Kerr modes with hopping on a bow tie

The a are boson annihilation operators, with no limit on the numbers n = a†a. Enclose the lowest eigenvalue E₀ of
  (a) H = 2a₁†a₁ + 2a₂†a₂ + 2a₃†a₃ + 2a₄†a₄ + 2a₅†a₅ + a₁†²a₁² + a₂†²a₂² + 3a₃†²a₃² + a₄†²a₄² + a₅†²a₅² − (3a₂†a₁ + 6a₃†a₁ + 6a₁² + 6a₃†a₂ + 6a₂² + 6a₄†a₃ + 6a₅†a₃ + 6a₃² + 3a₅†a₄ + 6a₄² + 6a₅² + h.c.)
  (b) H = −2a₁†a₁ − 2a₂†a₂ − 2a₃†a₃ − 2a₄†a₄ − 2a₅†a₅ + a₁†²a₁² + a₂†²a₂² + a₃†²a₃² + a₄†²a₄² + a₅†²a₅² − (4a₂†a₁ + 2a₃†a₁ + 8a₁² + 2a₃†a₂ + 8a₂² + 2a₄†a₃ + 2a₅†a₃ + 8a₃² + 4a₅†a₄ + 8a₄² + 8a₅² + h.c.)
  (c) H = 6a₃†a₃ + 3a₁†²a₁² + 3a₂†²a₂² + a₃†²a₃² + 3a₄†²a₄² + 3a₅†²a₅² − (2a₂†a₁ + 2a₃†a₁ + 2a₁² + 2a₃†a₂ + 2a₂² + 2a₄†a₃ + 2a₅†a₃ + 8a₃² + 2a₅†a₄ + 2a₄² + 2a₅² + h.c.)

Bounds are rounded outwards (lower ones down, upper ones up). Percentages come from the rounded numbers as printed.

(a) With |A|² = A†A, put each term that changes the n's into a square:
  3|a₁ − a₂|² = 3a₁†a₁ + 3a₂†a₂ − (3a₂†a₁ + h.c.)
  6|a₁ − a₃|² = 6a₁†a₁ + 6a₃†a₃ − (6a₃†a₁ + h.c.)
  6|a₂ − a₃|² = 6a₂†a₂ + 6a₃†a₃ − (6a₃†a₂ + h.c.)
  (3/10)|5a₃ − 4a₄|² = (15/2)a₃†a₃ + (24/5)a₄†a₄ − (6a₄†a₃ + h.c.)
  (3/10)|5a₃ − 4a₅|² = (15/2)a₃†a₃ + (24/5)a₅†a₅ − (6a₅†a₃ + h.c.)
  3|a₄ − a₅|² = 3a₄†a₄ + 3a₅†a₅ − (3a₅†a₄ + h.c.)
  (3/5)|−10 + a₁²|² = 60 + (3/5)a₁†²a₁² − (6a₁² + h.c.)
  (3/5)|−10 + a₂²|² = 60 + (3/5)a₂†²a₂² − (6a₂² + h.c.)
  |−6 + a₃²|² = 36 + a₃†²a₃² − (6a₃² + h.c.)
  (2/3)|−9 + a₄²|² = 54 + (2/3)a₄†²a₄² − (6a₄² + h.c.)
  (2/3)|−9 + a₅²|² = 54 + (2/3)a₅†²a₅² − (6a₅² + h.c.)
Since a†²a² = n(n − 1), what is left is −264 and a function of each whole number n:
  (2/5)n₁(n₁ − 1) − 7n₁ ≥ −171/5, at n₁ = 9
  (2/5)n₂(n₂ − 1) − 7n₂ ≥ −171/5, at n₂ = 9
  2n₃(n₃ − 1) − 25n₃ ≥ −91, at n₃ = 7
  (1/3)n₄(n₄ − 1) − (29/5)n₄ ≥ −141/5, at n₄ = 9
  (1/3)n₅(n₅ − 1) − (29/5)n₅ ≥ −141/5, at n₅ = 9
The squares are nonnegative, so adding all this gives E₀ ≥ −2399/5 = −479.8.

For an upper bound, take coherent states with α = (3, 3, 2.5, 3, 3), which replace each a and a† by its α. Then ⟨H⟩ = 2·9 + 2·9 + 2·6.25 + 2·9 + 2·9 + 81 + 81 + 3·39.0625 + 81 + 81 − 6·9 − 12·7.5 − 12·9 − 12·7.5 − 12·9 − 12·7.5 − 12·7.5 − 12·6.25 − 6·9 − 12·9 − 12·9 = −449.3125.

Hence −479.8 ≤ E₀ ≤ −449.3125, a gap of 6.8% of the trial energy's depth below the vacuum (at 0).

(b) Take
  4|a₁ − a₂|² = 4a₁†a₁ + 4a₂†a₂ − (4a₂†a₁ + h.c.)
  2|a₁ − a₃|² = 2a₁†a₁ + 2a₃†a₃ − (2a₃†a₁ + h.c.)
  2|a₂ − a₃|² = 2a₂†a₂ + 2a₃†a₃ − (2a₃†a₂ + h.c.)
  2|a₃ − a₄|² = 2a₃†a₃ + 2a₄†a₄ − (2a₄†a₃ + h.c.)
  2|a₃ − a₅|² = 2a₃†a₃ + 2a₅†a₅ − (2a₅†a₃ + h.c.)
  4|a₄ − a₅|² = 4a₄†a₄ + 4a₅†a₅ − (4a₅†a₄ + h.c.)
  (2/3)|−12 + a₁²|² = 96 + (2/3)a₁†²a₁² − (8a₁² + h.c.)
  (2/3)|−12 + a₂²|² = 96 + (2/3)a₂†²a₂² − (8a₂² + h.c.)
  (2/3)|−12 + a₃²|² = 96 + (2/3)a₃†²a₃² − (8a₃² + h.c.)
  (2/3)|−12 + a₄²|² = 96 + (2/3)a₄†²a₄² − (8a₄² + h.c.)
  (2/3)|−12 + a₅²|² = 96 + (2/3)a₅†²a₅² − (8a₅² + h.c.)
What is left is −480 and
  (1/3)n₁(n₁ − 1) − 8n₁ ≥ −52, at n₁ = 12
  (1/3)n₂(n₂ − 1) − 8n₂ ≥ −52, at n₂ = 12
  (1/3)n₃(n₃ − 1) − 10n₃ ≥ −80, at n₃ = 15
  (1/3)n₄(n₄ − 1) − 8n₄ ≥ −52, at n₄ = 12
  (1/3)n₅(n₅ − 1) − 8n₅ ≥ −52, at n₅ = 12
So E₀ ≥ −768.

For an upper bound, take coherent states with α = (3.5, 3.5, 3.5, 3.5, 3.5). Then ⟨H⟩ = −2·12.25 − 2·12.25 − 2·12.25 − 2·12.25 − 2·12.25 + 150.0625 + 150.0625 + 150.0625 + 150.0625 + 150.0625 − 8·12.25 − 4·12.25 − 16·12.25 − 4·12.25 − 16·12.25 − 4·12.25 − 4·12.25 − 16·12.25 − 8·12.25 − 16·12.25 − 16·12.25 = −744.1875.

Hence −768 ≤ E₀ ≤ −744.1875, a gap of 3.2% of the trial energy's depth below the vacuum (at 0).

(c) Take
  2|a₁ − a₂|² = 2a₁†a₁ + 2a₂†a₂ − (2a₂†a₁ + h.c.)
  (1/6)|4a₁ − 3a₃|² = (8/3)a₁†a₁ + (3/2)a₃†a₃ − (2a₃†a₁ + h.c.)
  |2a₂ − a₃|² = 4a₂†a₂ + a₃†a₃ − (2a₃†a₂ + h.c.)
  2|a₃ − a₄|² = 2a₃†a₃ + 2a₄†a₄ − (2a₄†a₃ + h.c.)
  (1/6)|3a₃ − 4a₅|² = (3/2)a₃†a₃ + (8/3)a₅†a₅ − (2a₅†a₃ + h.c.)
  2|a₄ − a₅|² = 2a₄†a₄ + 2a₅†a₅ − (2a₅†a₄ + h.c.)
  (1/3)|−3 + 2a₁²|² = 3 + (4/3)a₁†²a₁² − (2a₁² + h.c.)
  (1/3)|−3 + 2a₂²|² = 3 + (4/3)a₂†²a₂² − (2a₂² + h.c.)
  |−8 + a₃²|² = 64 + a₃†²a₃² − (8a₃² + h.c.)
  (1/3)|−3 + 2a₄²|² = 3 + (4/3)a₄†²a₄² − (2a₄² + h.c.)
  (1/3)|−3 + 2a₅²|² = 3 + (4/3)a₅†²a₅² − (2a₅² + h.c.)
What is left is −76 and
  (5/3)n₁(n₁ − 1) − (14/3)n₁ ≥ −6, at n₁ = 2
  (5/3)n₂(n₂ − 1) − 6n₂ ≥ −26/3, at n₂ = 2
  nothing on site 3
  (5/3)n₄(n₄ − 1) − 4n₄ ≥ −14/3, at n₄ = 2
  (5/3)n₅(n₅ − 1) − (14/3)n₅ ≥ −6, at n₅ = 2
So E₀ ≥ −304/3 ≥ −101.3334.

For an upper bound, take coherent states with α = (1.2, 1.2, 2.6, 1.2, 1.2). Then ⟨H⟩ = 6·6.76 + 3·2.0736 + 3·2.0736 + 45.6976 + 3·2.0736 + 3·2.0736 − 4·1.44 − 4·3.12 − 4·1.44 − 4·3.12 − 4·1.44 − 4·3.12 − 4·3.12 − 16·6.76 − 4·1.44 − 4·1.44 − 4·1.44 = −81.4992.

Hence −101.3334 ≤ E₀ ≤ −81.4992, a gap of 24% of the trial energy's depth below the vacuum (at 0).